Local energies for Rydberg atoms with blockade on a graph of nine sites and 16 bonds

The bonds ⟨ij⟩ are 1–2, 1–3, 1–4, 2–4, 2–5, 3–4, 3–5, 4–5, 4–6, 4–7, 4–8, 4–9, 6–8, 6–9, 7–8, 7–9. Each atom is 0 or 1 (excited, at energy δ), and bonded atoms are never both excited. Each allowed flip has amplitude −g. Enclose the lowest eigenvalue E₀ for
  (a) g = 2; δ = 1
  (b) g = 1; δ = −3
  (c) g = 1; δ = −1

Bounds are rounded outwards (lower ones down, upper ones up). Percentages come from the rounded numbers as printed.

(a) No off-diagonal element is positive, so by Perron–Frobenius some ground state is nonnegative and has every symmetry. Up to the site permutations (1 6 2 8 5 7 3 9), (1 5) and (1 2 5 3), the amplitudes (with their weights) are ψ₁ on 000000000 (1), ψ₂ on 100000000 (8), ψ₃ on 000100000 (1), ψ₄ on 100010000 (4), ψ₅ on 100001000 (16), ψ₆ on 100011000 (16), ψ₇ on 100011100 (4). The weight w counts the configurations that share an amplitude. H is symmetric for the squared norm Σ wψ², and ⟨H⟩ = Σ wψ(Hψ)/Σ wψ². On the amplitudes, H acts as
  (Hψ)₁ = −16ψ₂ − 2ψ₃
  (Hψ)₂ = −2ψ₁ + ψ₂ − 2ψ₄ − 8ψ₅
  (Hψ)₃ = −2ψ₁ + ψ₃
  (Hψ)₄ = −4ψ₂ + 2ψ₄ − 8ψ₆
  (Hψ)₅ = −4ψ₂ + 2ψ₅ − 4ψ₆
  (Hψ)₆ = −2ψ₄ − 4ψ₅ + 3ψ₆ − 2ψ₇
  (Hψ)₇ = −8ψ₆ + 4ψ₇
The row sums are −18, −11, −1, −10, −6, −5, −4, so E₀ ≥ −18 (Gershgorin).

For any positive ψ, the lowest level is a weighted average of the entry-by-entry ratios Hψ/ψ, as the overlap of ψ with that nonnegative ground state shows. So the least ratio is a lower bound (Barta), while ⟨H⟩ is an upper bound. ψ = (4, 2, 1, 2, 1, 1, 1) gives Hψ = (−34, −18, −7, −12, −10, −7, −4), with ratios −8.5, −9, −7, −6, −10, −7, −4. The least gives E₀ ≥ −10, and ⟨H⟩ = (−136 − 288 − 7 − 96 − 160 − 112 − 16)/(16 + 32 + 1 + 16 + 16 + 16 + 4) = −815/101 ≤ −8.0693.

ψ = (17, 9, 4, 7, 5, 4, 3) gives Hψ = (−152, −79, −30, −54, −42, −28, −20), with ratios of about −8.94, −8.78, −7.5, −7.71, −8.4, −7, −6.67. The least gives E₀ ≥ −152/17 ≥ −8.9412, and ⟨H⟩ = (−2584 − 5688 − 120 − 1512 − 3360 − 1792 − 240)/(289 + 648 + 16 + 196 + 400 + 256 + 36) ≤ −8.3085.

ψ = (78, 39, 17, 25, 20, 13, 9) gives Hψ = (−658, −327, −139, −210, −168, −109, −68), with ratios of about −8.44, −8.38, −8.18, −8.4, −8.4, −8.38, −7.56. The least gives E₀ ≥ −329/39 ≥ −8.4359, and ⟨H⟩ = (−51324 − 102024 − 2363 − 21000 − 53760 − 22672 − 2448)/(6084 + 12168 + 289 + 2500 + 6400 + 2704 + 324) ≤ −8.3885.

Hence −8.4359 ≤ E₀ ≤ −8.3885, a gap of 0.57% of the trial energy's depth below the best unsymmetrized configuration (at 0). Numerically (uncertified) E₀ ≈ −8.3893, so the lower bound has 98% of the slack.

(b) Now
  (Hψ)₁ = −8ψ₂ − ψ₃
  (Hψ)₂ = −ψ₁ − 3ψ₂ − ψ₄ − 4ψ₅
  (Hψ)₃ = −ψ₁ − 3ψ₃
  (Hψ)₄ = −2ψ₂ − 6ψ₄ − 4ψ₆
  (Hψ)₅ = −2ψ₂ − 6ψ₅ − 2ψ₆
  (Hψ)₆ = −ψ₄ − 2ψ₅ − 9ψ₆ − ψ₇
  (Hψ)₇ = −4ψ₆ − 12ψ₇
The row sums are −9, −9, −4, −12, −10, −13, −16, so E₀ ≥ −16.

ψ = (1, 1, 1, 2, 1, 2, 5) gives Hψ = (−9, −10, −4, −22, −12, −27, −68), with ratios −9, −10, −4, −11, −12, −13.5, −13.6. The least gives E₀ ≥ −68/5 = −13.6, and ⟨H⟩ = (−9 − 80 − 4 − 176 − 192 − 864 − 1360)/(1 + 8 + 1 + 16 + 16 + 64 + 100) = −2685/206 ≤ −13.0339.

ψ = (2, 2, 1, 4, 2, 5, 14) gives Hψ = (−17, −20, −5, −48, −26, −67, −188), with ratios of about −8.5, −10, −5, −12, −13, −13.4, −13.43. The least gives E₀ ≥ −94/7 ≥ −13.4286, and ⟨H⟩ = (−34 − 320 − 5 − 768 − 832 − 5360 − 10528)/(4 + 32 + 1 + 64 + 64 + 400 + 784) ≤ −13.2297.

ψ = (2, 2, 1, 6, 3, 9, 27) gives Hψ = (−17, −26, −5, −76, −40, −120, −360), with ratios of about −8.5, −13, −5, −12.67, −13.33, −13.33, −13.33. The least gives E₀ ≥ −40/3 ≥ −13.3334, and ⟨H⟩ = (−34 − 416 − 5 − 1824 − 1920 − 17280 − 38880)/(4 + 32 + 1 + 144 + 144 + 1296 + 2916) = −4643/349 ≤ −13.3037.

Hence −13.3334 ≤ E₀ ≤ −13.3037, a gap of 2.3% of the trial energy's depth below the best unsymmetrized configuration (at −12). Numerically E₀ ≈ −13.3098, so the lower bound has 79% of the slack.

(c) Now
  (Hψ)₁ = −8ψ₂ − ψ₃
  (Hψ)₂ = −ψ₁ − ψ₂ − ψ₄ − 4ψ₅
  (Hψ)₃ = −ψ₁ − ψ₃
  (Hψ)₄ = −2ψ₂ − 2ψ₄ − 4ψ₆
  (Hψ)₅ = −2ψ₂ − 2ψ₅ − 2ψ₆
  (Hψ)₆ = −ψ₄ − 2ψ₅ − 3ψ₆ − ψ₇
  (Hψ)₇ = −4ψ₆ − 4ψ₇
The row sums are −9, −7, −2, −8, −6, −7, −8, so E₀ ≥ −9.

ψ = (5, 4, 1, 5, 3, 4, 5) gives Hψ = (−33, −26, −6, −34, −22, −28, −36), with ratios of about −6.6, −6.5, −6, −6.8, −7.33, −7, −7.2. The least gives E₀ ≥ −22/3 ≥ −7.3334, and ⟨H⟩ = (−165 − 832 − 6 − 680 − 1056 − 1792 − 720)/(25 + 128 + 1 + 100 + 144 + 256 + 100) = −5251/754 ≤ −6.9641.

ψ = (15, 12, 3, 15, 10, 13, 17) gives Hψ = (−99, −82, −18, −106, −70, −91, −120), with ratios of about −6.6, −6.83, −6, −7.07, −7, −7, −7.06. The least gives E₀ ≥ −106/15 ≥ −7.0667, and ⟨H⟩ = (−1485 − 7872 − 54 − 6360 − 11200 − 18928 − 8160)/(225 + 1152 + 9 + 900 + 1600 + 2704 + 1156) ≤ −6.9789.

ψ = (25, 21, 5, 28, 18, 24, 32) gives Hψ = (−173, −146, −30, −194, −126, −168, −224), with ratios of about −6.92, −6.95, −6, −6.93, −7, −7, −7. The least gives E₀ ≥ −7, and ⟨H⟩ = (−4325 − 24528 − 150 − 21728 − 36288 − 64512 − 28672)/(625 + 3528 + 25 + 3136 + 5184 + 9216 + 4096) ≤ −6.9819.

Hence −7 ≤ E₀ ≤ −6.9819, a gap of 0.61% of the trial energy's depth below the best unsymmetrized configuration (at −4). Numerically E₀ ≈ −6.9823, so the lower bound has 98% of the slack.